The transverse-field Ising model on a triangulated polyhedron with 11 vertices, at Γ = 0.5

With Pauli matrices on 11 sites, H = C − Γ Σ Xᵢ and C = Σ J ZᵢZⱼ over 27 bonds:
J = 1 on 1–2, 1–3, 2–3, 2–6, 2–7, 3–5, 3–6, 5–9, 6–8, 6–9, 7–8, 8–9, 8–10, 9–10
J = −1 on 1–4, 2–4, 3–4, 4–5, 4–7, 4–11, 5–6, 5–11, 6–7, 7–11, 8–11, 9–11, 10–11
Bound the lowest energy E₀.

Bounds are rounded outwards (lower ones down, upper ones up), and the values g(b) are rounded down before they are summed. Errors come from the printed bounds.

C is least, −15, in 2 configurations, such as {2,3,8,9} down, which frustrates 2–3, 2–4, 3–4, 8–9, 8–11, 9–11. So −15 − 11×0.5 = −20.5 ≤ E₀ ≤ −15. Give each site half of its bonds' energy, of size at most ½Σ|J|. Xᵢ anticommutes with that, so E₀ ≥ −2×√(0.5² + 1.5²) − 6×√(0.5² + 2.5²) − 3×√(0.5² + 3²) ≥ −27.584. That ignores frustration. Sharing out only 0.15C, and bounding the rest by C's minimum, E₀ ≥ −0.85×15 − 2×√(0.5² + 0.225²) − 6×√(0.5² + 0.375²) − 3×√(0.5² + 0.45²) ≥ −19.615.

No off-diagonal element is positive, so E₀ ≥ min Hψ/ψ over configurations, for any ψ > 0 (Barta). Take ψ = r^(C/2) with r = 0.631. If flipping site i raises C by 2bᵢ, then Hψ/ψ = Σ g(bᵢ) with g(b) = −b/2 − 0.5×0.631ᵇ, which is at least −3.032 at b = 6, −2.551 at 5, −2.08 at 4, −1.626 at 3, −1.2 at 2, −0.816 at 1, −0.5 at 0, −0.293 at −1, −0.256 at −2, −0.491 at −3, −1.154 at −4, −2.499 at −5, −4.922 at −6. The worst configuration at each value of C:
C | configurations | down spins of the worst | Hψ/ψ
−15 | 2 | {2,3,8,9} | g(6) + 2g(5) + 2g(3) + 2g(2) + 4g(1) ≥ −17.05
−13 | 8 | {2,3,8} | g(5) + 2g(4) + 3g(3) + g(2) + 3g(1) + g(−1) ≥ −15.53
−11 | 22 | {2,3,4,8,9} | g(6) + 5g(3) + 3g(1) + g(0) + g(−2) ≥ −14.366
−9 | 60 | {1,2,3,8,9} | g(6) + 2g(5) + g(3) + g(2) + 2g(1) + g(0) + 2g(−1) + g(−3) ≥ −14.169
−7 | 144 | {2,3} | g(6) + 3g(3) + 2g(2) + 2g(1) + g(−1) + 2g(−3) ≥ −13.217
−5 | 240 | {2,3,5,8,9} | g(5) + g(4) + 2g(3) + 2g(1) + 2g(0) + 2g(−1) + g(−5) ≥ −13.6
−3 | 276 | {2,3,6,8,9} | 4g(3) + 2g(2) + 4g(−1) + g(−6) ≥ −14.998
−1 | 292 | {1,3,5,8,9} | 2g(3) + g(2) + 2g(1) + 2g(0) + 3g(−1) + g(−5) ≥ −10.462
1 | 332 | {2,3,4,6,8,9} | g(3) + 5g(1) + g(0) + 2g(−1) + g(−2) + g(−6) ≥ −11.97
3 | 280 | {1,2,3,6,8,9} | 3g(3) + g(2) + g(0) + 2g(−1) + 3g(−3) + g(−6) ≥ −13.559
5 | 136 | {4,8,9} | g(3) + g(2) + 4g(1) + g(0) + g(−3) + 2g(−5) + g(−6) ≥ −17.001
7 | 84 | {4,8} | g(3) + g(2) + 2g(1) + g(0) + 2g(−1) + g(−3) + 2g(−5) + g(−6) ≥ −15.955
9 | 96 | {4,8,10} | 3g(1) + 2g(0) + 2g(−1) + g(−3) + 2g(−5) + g(−6) ≥ −14.445
11 | 48 | {4,8,9,10} | g(2) + 2g(1) + 2g(−1) + g(−2) + 2g(−3) + 2g(−5) + g(−6) ≥ −14.576
13 | 12 | {4} | g(4) + 3g(−1) + g(−2) + 3g(−3) + 2g(−5) + g(−6) ≥ −14.608
15 | 12 | {1,2,3,5…9} | g(3) + 2g(−2) + 5g(−3) + g(−4) + 2g(−5) ≥ −10.745
17 | 2 | {1,2,3,5,7,8,9,10} | g(2) + 6g(−3) + 2g(−4) + 2g(−5) ≥ −11.452
21 | 2 | {1,2,3,5…10} | g(−2) + 4g(−3) + 2g(−4) + 4g(−5) ≥ −14.524
So Barta's bound is E₀ ≥ −17.05.

The eigenvector certifies −15.75007 ≤ E₀ ≤ −15.75006. It has mean X ≈ 0.26, and weight ≈ 0.77 on the 2 minima of C. Optimized Barta and Rayleigh bounds, with sizes counted after symmetry, and errors from that upper end relative to the 0.75006 that it gains below −15:
  log ψ ∝ C (1 parameter): −17.042 (172%) and −15.545 (27%)
  a weight per bond (9 parameters): −15.876 (17%) and −15.642 (14%)
  + ZᵢZⱼ at distance 2 (18 parameters, 0.1 s): −15.796 (6.1%) and −15.727 (3.1%)
  + all ZᵢZⱼ (20 parameters): −15.792 (5.6%) and −15.729 (2.8%)
  + any function of each bᵢ (35 parameters, 0.2 s): −15.7550 (0.66%) and −15.7479 (0.29%)
Minimizing ⟨H⟩ subject only to ⟨O†O⟩ ≥ 0 needs no enumeration. It gives −16.050 (40%; 65 moments) with O spanned by 1 and single Paulis, −15.948 (26%; 192 moments) with bond ZZ too and −15.7512 (0.15%; 1515 moments, 2 s) with all bond strings.

The two simple lower bounds at other fields, each retuned, with wC shared out among the sites and the rest bounded by C's minimum:
Γ | w | anticommutation ≥ | r | Barta ≥ | E₀ ≤
0.25 | 0.05 | −17.33 | 0.553 | −15.83 | −15.19
1 | 0.25 | −24.22 | 0.719 | −20.18 | −17.79
3 | 0.8 | −42.63 | 0.8624 | −37.76 | −35.08
10 | 1 | −113.40 | 0.9525 | −111.68 | −110.64